H₄³⁺ as a puckered square: a two-sided bound from Temple's inequality, with the next level bounded by Sturmians

An electron moves around these fixed nuclei, with positions (x, y, z) in bohr:
  1: charge 1 at (0.39, 0, 0.127)
  2: charge 1 at (0, 0.39, −0.127)
  3: charge 1 at (0, −0.39, −0.127)
  4: charge 1 at (−0.39, 0, 0.127)
E is the ground-state energy. In atomic units, without the constant repulsion between the nuclei, H = −∇²/2 + V, where V is the sum over the nuclei of −(charge)/(distance from the nucleus). Write Δ for ∇².
A variational calculation with many Gaussians gives E ≈ −4.5763 (computed). It guides the search, but the proof does not rely on it. The task is to bound E from both sides, without a basis set. Proved bounds are rounded outwards at each step, and the window comes from the printed bounds.

Let E₁ be the next level among states that are even in x and y, as the lowest one is. On these states (H − E)(H − E₁) ≥ 0, as no level lies between. For a trial state with mean ⟨H⟩ < E₁ and variance σ² = ⟨H²⟩ − ⟨H⟩², that gives
  ⟨H⟩ − σ²/(E₁ − ⟨H⟩) ≤ E ≤ ⟨H⟩ (Temple's inequality).
E₁ may be replaced by a proved lower bound that is still above ⟨H⟩, but not by a variational estimate, which is too high. So first bound E₁ from below.

Let T = (k² − ∇²)/2. By the Birman–Schwinger principle, H has as many levels below −k²/2 as −kT⁻¹V has eigenvalues above k. For one nucleus of charge Z, that operator's eigenvalues are Z/n, and its eigenfunctions are the Sturmians of shell n, which are hydrogen-like orbitals that all have the exponent k. Keep the shells n ≤ N on each nucleus, and raise its other eigenvalues to Z/(N + 1). In the inner product ⟨f|T|g⟩, that gives
  −kT⁻¹V ≤ C + F,
where the number C is the sum of Z/(N + 1) over the nuclei, and F is the sum of Z(1/n − 1/(N + 1)) times the projection on each shell that is kept. F has finite rank, so its eigenvalues are those of a small matrix of the Sturmians' overlaps. These are polynomials times exponentials, such as (1 + kR) exp(−kR) for two 1s Sturmians a distance R apart. If C plus F's second largest eigenvalue on these states is at most k, then E₁ ≥ −k²/2. Here are the smallest such k, rounded up, as shells are added:
  N | size of the matrix | C | k | F's two largest eigenvalues | −k²/2, rounded down
  1 | 2 | 2.000 | 2.13 | 1.382, 0.123 | −2.3
  2 | 8 | 1.333 | 1.93 | 2.086, 0.592 | −1.9
One more step, not shown, raises the bound by less than 5% of its distance from the computed E, so it is not kept. At k = 1.93, the condition was verified in interval arithmetic, which proves E₁ ≥ −1.9.

Terms that are alike share a coefficient, and are written as sums:
  Σ is over all the nuclei
  Σ_K is over the pairs (1, 2), (1, 3), (2, 4) and (3, 4), 0.61 apart
  Σ_L is over the pairs (1, 4) and (2, 3), 0.78 apart
  Σ_T is over the triples (1, 2, 3), (2, 1, 4), (3, 1, 4) and (4, 2, 3)
Inside a sum, a, b and d are the electron's distances from the first, second and third nucleus. So |∇a| = 1 and Δa = 2/a, and c = ∇a·∇b is the cosine of the angle between the directions to the two nuclei. Also r² = x² + y² + z².

Now take ψ = P, with P a combination of Slater-like functions, so that Hψ = VP − ΔP/2. The variance is the mean square of Hψ/ψ − ⟨H⟩, the deviation of the local energy. The tables of regions show where that is large, but do not steer the search. Each round scans a fixed list of functions, with exponents and constants sized from the variational calculation, skipping any that are nearly combinations of those in use. Of the candidates that do not raise ⟨H⟩ too far, it keeps the one that gives the least σ². The others shown are sampled afterwards, favouring a low σ² or ⟨H⟩ but leaving out near-ties with the one kept. These rounds are only computed, and the last state is then treated rigorously.

Using the computed E, draw an exponent at random near 0.9√(−2E), and round it. Start with equal orbitals on all the nuclei, P = Σ(exp(−2.7a)).
Then ⟨H⟩ ≈ −4.52 and σ² ≈ 2.8. Temple's correction is about 2.8/2.6 ≈ 1.1.

Round 1. The variance comes from these regions:
  region | probability | share of σ² | mean deviation there
  within 0.2 of a nucleus | 10% | 83% | 2.6
  in between | 84% | 17% | −0.3
  over 1 from every nucleus | 6% | under 0.5% | 0.15
Some of the candidates have these Laplacians:
  f = Σ_K(exp(−1.35a − 1.35b)), Δf = Σ_K((−2.7/a − 2.7/b + 3.645(1 + c)) exp(−1.35a − 1.35b)).
  f = Σ_L((a² − b²) exp(−4a) + (b² − a²) exp(−4b)), Δf = Σ_L((−24a + 8b²/a + 16a² − 16b² + 16bc) exp(−4a) + (8a²/b − 24b − 16a² + 16ac + 16b²) exp(−4b)).
  f = Σ_L(exp(−5a − 5b)), Δf = Σ_L((−10/a − 10/b + 50 + 50c) exp(−5a − 5b)).
With the coefficients that minimize σ² for each of the 62 candidates, the results include:
  function | its coefficient | ⟨H⟩ | σ²
  Σ_T(exp(−0.9a − 0.9b − 0.9d)) | 3.8 | −4.5746 | 0.0190
  Σ_K(exp(−1.35a − 1.35b)) | 1200 | −4.5733 | 0.0404
  Σ_L((a² − b²) exp(−4a) + (b² − a²) exp(−4b)) | 0.55 | −4.5669 | 0.275
  Σ_L(exp(−5a − 5b)) | −5.0 | −4.5004 | 2.43
Keep Σ_T(exp(−0.9a − 0.9b − 0.9d)). Rounded, P = Σ(exp(−2.7a)) + 4 Σ_T(exp(−0.9a − 0.9b − 0.9d)).
Then ⟨H⟩ ≈ −4.5746 and σ² ≈ 0.019. Temple's correction is about 0.019/2.7 ≈ 0.0070.

Round 2. The variance comes from these regions:
  region | probability | share of σ² | mean deviation there
  within 0.2 of a nucleus | 9% | 18% | 0.02
  in between | 85% | 65% | −0.02
  over 1 from every nucleus | 6% | 17% | 0.23
Some of the candidates have these Laplacians:
  f = exp(−4√(1 + r²)), Δf = (16r²/(1 + r²) + 4r²/((1 + r²)√(1 + r²)) − 12/√(1 + r²)) exp(−4√(1 + r²)).
  f = Σ_K(exp(−5a − 5b)), Δf = Σ_K((−10/a − 10/b + 50 + 50c) exp(−5a − 5b)).
  f = Σ_K(exp(−2a − 2b)), Δf = Σ_K((−4/a − 4/b + 8 + 8c) exp(−2a − 2b)).
With the coefficients that minimize σ² for each of the 58 candidates, the results include:
  function | its coefficient | ⟨H⟩ | σ²
  Σ_T(abd exp(−0.9a − 0.9b − 0.9d)) | −0.091 | −4.5756 | 0.0158
  exp(−4√(1 + r²)) | 36 | −4.5757 | 0.00539
  Σ_K(exp(−5a − 5b)) | −0.92 | −4.5749 | 0.00915
  Σ_K(exp(−2a − 2b)) | −0.31 | −4.5740 | 0.0149
  Σ_L((a² − b²) exp(−4a) + (b² − a²) exp(−4b)) | −0.58 | −4.5749 | 0.0161
Keep exp(−4√(1 + r²)). Rounded, P = Σ(exp(−2.7a)) + 2.3 Σ_T(exp(−0.9a − 0.9b − 0.9d)) + 36 exp(−4√(1 + r²)).
Then ⟨H⟩ ≈ −4.5757 and σ² ≈ 0.0054. Temple's correction is about 0.0054/2.7 ≈ 0.0020.
One more round finds a smaller σ², but it is below the search's preset floor on σ², so that state is not kept, and the search stops.

For the last state kept, integration with interval arithmetic on boxes, with separate bounds at the nuclei and far away, gives −4.57590 ≤ ⟨H⟩ ≤ −4.57556 and σ² ≤ 0.00544. Temple's correction is at most 0.00544/2.67 ≤ 0.00204, which proves −4.57794 ≤ E ≤ −4.57556, a window of 0.0024.